Umbrella motion of 4-aminopyrimidine

Let x measure the pyramidal distortion at the N of NH₂ in 4-aminopyrimidine (SMILES Nc1ccncn1), as mass-weighted distance from planarity along a relaxed path, in units of 0.62 √u Å. In cm⁻¹, on the whole line,

H = −43.9 d²/dx² + V, V = −582x² + 662x⁴.

V was fitted to MP2/def2-TZVP energies for |x| ≤ 1.0 (rms error 3 cm⁻¹); the rounded numbers define H. Bound the lowest even and odd levels, E₀ and E₁, and their difference δ. All claims are about this model, not about experiment.

Bounds, including derived ones and any figure marked "at most", are rounded outwards (lower ones down, upper ones up). Widths, ratios and the percentage come from the printed numbers.

V has minima of −127.9 at x = ±0.663, with harmonic quantum 452.1. A tangent to V as a function of x² is an oscillator that lies under it:

V ≈ −150 + 48.224x² + 662(x² − 0.476)².

Dropping the last term gives E₀ ≥ −104, from −150.0 + √(43.9·48.224). That falls short of the best upper bound below by 82% of the zero-point energy, 131.2. The tangent at x² = 0.63 gives E₁ ≥ 52, from −262.7 + 3√(43.9·252.12).

Bazley and Fox keep part of what was dropped: R² ≥ RPR for any projector P. For that take

V = −6361.82 + 3522.4x² + 662(x² − 3.1)².

Its oscillator has states |n⟩ at −6361.82 + 393.234(2n + 1), and R = x² − 3.1 has ⟨n|R|n⟩ = 0.05582(2n + 1) − 3.1 and ⟨n + 2|R|n⟩ = 0.05582√((n + 1)(n + 2)). The rest of V is 662R². With P on the first N states of a given parity, only finitely many levels move. For N = 1, R|0⟩ = −3.044|0⟩ + 0.07894|2⟩, so the even block is

[166.2, −159.1; −159.1, −4391.5],

with lowest eigenvalue at least −4398; the first unmoved even level is −2823. The smaller of the two bounds E₀, and is still below the tangent bound. Upper ends in the table are Ritz values in the same N + 1 states.

N | E₀ | E₁ | δ | width/final δ | time
1 | [−4398, 59] | [−3614, 271] | [−3673, 4669] | 52 | 7 ms
2 | [−2834, 19] | [−2057, 188] | [−2076, 3022] | 32 | 8 ms
4 | [−0.5, 3.5] | [162.40, 162.85] | [158.9, 163.4] | 0.028 | 8 ms
6 | [3.3268, 3.3367] | [162.724, 162.737] | [159.387, 159.411] | 0.00015 | 9 ms
8 | [3.3363793, 3.3363882] | [162.735875, 162.735910] | [159.39948, 159.39954] | 3.8×10⁻⁷ | 10 ms

The two brackets separate at N = 4. At N = 2 the lower bound on E₀ is off by at most 2900 and the upper one by at most 16. The last row also gives E₂ in [492.12541, 492.12552] and E₃ in [870.82976, 870.83034]. Since E₀ > V(0) = 0, proved from N = 6 on, the ground state of 4-aminopyrimidine has its density's maximum at planarity, despite the barrier of 127.9 cm⁻¹.

With the same V and other masses, and R chosen afresh for each:

change | kinetic coefficient | N | E₀ | δ | lower end/159.39948
D for H on the N of NH₂ | 24.9 | 8 | [−21.1448, −21.1447] | [88.729, 88.730] | 0.557
T for H on the N of NH₂ | 18.3 | 8 | [−31.0501, −31.0500] | [62.033, 62.034] | 0.389

Gaps and ratios use the printed bounds unless stated. Intermediate decimals and uncertified values are each rounded from full precision. The final bounds are the row N = 8, and the worked block is the row N = 1.